A particle in a polyiamond of 32 triangles

·· ·· ·· ·· ·· ·· ▲A ·· ·· ··
·· ·· ▼B ▲C ▼D ▲E ▼F ▲G ·· ··
▲H ▼I ▲J ▼K ▲L ▼M ▲N ▼O ▲P ▼Q
▼R ▲S ▼T ▲U ▼V ▲W ▼X ▲Y ▼Z ▲a
·· ▼b ▲c ▼d ▲e ▼f ·· ·· ·· ··

These equilateral triangles of side 1 are joined along their common edges. Bound the lowest eigenvalue λ₁ of the continuum −∇² with hard walls. How much must be known about the higher levels?

Bounds are rounded outwards (lower ones down, upper ones up), and the tabulated levels μ are rounded down and Ritz values up. Gaps come from the printed bounds.

The area is 8√3, so Faber–Krahn gives λ₁ ≥ 1.311. Along the three lattice directions, chord lengths ℓ are at most (5, 5, 4) in L and V; (5, 4, 4) in K, O and W; (5, 5, 3) in M and U. Each chord costs at least π²/ℓ², |∇ψ|² is 2/3 of the three squared derivatives' sum, and no triangle, listed or not, has a smaller Σ1/ℓ² than the first, so λ₁ ≥ (2π²/3)(1/25 + 1/25 + 1/16) ≥ 0.9376.

Crouzeix–Raviart functions are linear on each triangle and match only at edge midpoints. Their lowest level μ obeys μu = 16u − 4s, where s sums u over the other edges of an edge's two triangles. By Collatz–Wielandt, the largest s/u for any positive u on the 39 inner edges bounds μ from below:

edge | u | s | s/u ≤
AF | 19 | 42 + 27 = 69 | 3.632
BC | 25 | 33 + 56 = 89 | 3.560
CD | 33 | 25 + 56 + 39 = 120 | 3.637
CK | 56 | 25 + 33 + 65 + 81 = 204 | 3.643
DE | 39 | 33 + 42 + 67 = 142 | 3.642
EF | 42 | 19 + 39 + 67 + 27 = 152 | 3.620
EM | 67 | 39 + 42 + 86 + 77 = 244 | 3.642
FG | 27 | 19 + 42 + 35 = 96 | 3.556
GO | 35 | 27 + 60 + 38 = 125 | 3.572
HI | 14 | 10 + 39 = 49 | 3.500
HR | 10 | 14 + 22 = 36 | 3.600
IJ | 39 | 14 + 65 + 60 = 139 | 3.565
JK | 65 | 56 + 39 + 60 + 81 = 236 | 3.631
JT | 60 | 39 + 65 + 47 + 66 = 217 | 3.617
KL | 81 | 56 + 65 + 86 + 88 = 295 | 3.642
LM | 86 | 67 + 81 + 88 + 77 = 313 | 3.640
LV | 88 | 81 + 86 + 78 + 75 = 320 | 3.637
MN | 77 | 67 + 86 + 60 + 67 = 280 | 3.637
NO | 60 | 35 + 77 + 67 + 38 = 217 | 3.617
NX | 67 | 77 + 60 + 63 + 42 = 242 | 3.612
OP | 38 | 35 + 60 + 18 + 25 = 138 | 3.632
PQ | 18 | 38 + 25 = 63 | 3.500
PZ | 25 | 38 + 18 + 22 + 13 = 91 | 3.640
RS | 22 | 10 + 47 + 23 = 80 | 3.637
ST | 47 | 60 + 22 + 23 + 66 = 171 | 3.639
Sb | 23 | 22 + 47 + 14 = 83 | 3.609
TU | 66 | 60 + 47 + 78 + 55 = 240 | 3.637
UV | 78 | 88 + 66 + 55 + 75 = 284 | 3.642
Ud | 55 | 66 + 78 + 27 + 28 = 199 | 3.619
VW | 75 | 88 + 78 + 63 + 44 = 273 | 3.640
WX | 63 | 67 + 75 + 44 + 42 = 228 | 3.620
Wf | 44 | 75 + 63 + 20 = 158 | 3.591
XY | 42 | 67 + 63 + 22 = 152 | 3.620
YZ | 22 | 25 + 42 + 13 = 80 | 3.637
Za | 13 | 25 + 22 = 47 | 3.616
bc | 14 | 23 + 27 = 50 | 3.572
cd | 27 | 55 + 14 + 28 = 97 | 3.593
de | 28 | 55 + 27 + 20 = 102 | 3.643
ef | 20 | 44 + 28 = 72 | 3.600

So μ ≥ 16 − 4×51/14 = 10/7, from CK and de. Liu's bound 1/λ₁ ≤ 1/μ + (0.1893h)² allows for what such functions miss on triangles of side h. With h = 1 it gives λ₁ ≥ 1.359. From above, take a continuous piecewise linear ψ with these values on the lattice with h = 1/2, where dots lie on the wall:

                             ·
                           ·   ·
         ·   ·   ·   ·   ·   2   ·
           ·   3   6   7   7   5   ·
     ·   ·   ·   9  13  13  10   6   ·   ·   ·
   ·   3   6  11  16  17  15  11   6   2   ·
 ·   3   7  12  16  18  17  13   8   4   ·
   ·   5  10  14  16  15  11   7   4   1   ·
     ·   5   9  12  12   8   ·   ·   ·   ·   ·
       ·   4   6   6   5   ·
         ·   ·   ·   ·   ·

With Σψ² = 4704 and Σψψ′ = 12604 over neighbouring pairs, λ₁ ≤ 32(14112 − 12604)/(14112 + 12604) ≤ 1.807. On finer meshes, the same two methods give:

h | edges | μ | lower | upper | gap/upper | time
1/2 | 174 | 1.610 | 1.587 | 1.797 | 12% | 10 ms
1/4 | 732 | 1.6574 | 1.651 | 1.723 | 4.2% | 30 ms
1/8 | 3000 | 1.675 | 1.673 | 1.700 | 1.6% | 60 ms
1/16 | 12144 | 1.6817 | 1.6813 | 1.6910 | 0.57% | 0.7 s (also bounding λ₂ to λ₅)

The finest mesh also proves λ₂ ≥ ρ = 3.25. For a normalized trial state u of energy Λ < ρ and a field σ with div σ = −Λu, let η² = ∫|σ − ∇u|². Lehmann–Goerisch gives 1/λ₁ ≤ 1/Λ + ρη²/(Λ²(ρ − Λ)).

degree | triangles | η² | lower | upper Λ | gap/upper | time
2 | 128 | 0.017 | 1.663 | 1.6983 | 2.1% | 20 ms
4 | 128 | 0.00404 | 1.6802 | 1.68861 | 0.50% | 30 ms
2 | 228, graded | 0.0025 | 1.6831 | 1.6883 | 0.31% | 20 ms
4 | 328, graded | 1.94×10⁻⁵ | 1.686059 | 1.686100 | 0.0024% | 70 ms

Keep degree 4 without grading, whose lowest Ritz values are 1.6887, 3.264, 4.989 and 5.601. With n states, ρ must bound level n + 1 and exceed the n-th of these.

n | source of ρ | ρ | λ₁ ≥ | gap/1.6887
1 | two equal discs (Krahn–Szegő) | 2.62 | 1.677 | 0.69%
1 | h = 1/2 | 3.06 | 1.6796 | 0.54%
1 | h = 1/4 | 3.20 | 1.6801 | 0.51%
1 | h = 1/16 | 3.25 | 1.6802 | 0.50%
2 | h = 1/16 | 4.96 | 1.6825 | 0.37%
4 | h = 1/16 | 6.98 | 1.6832 | 0.33%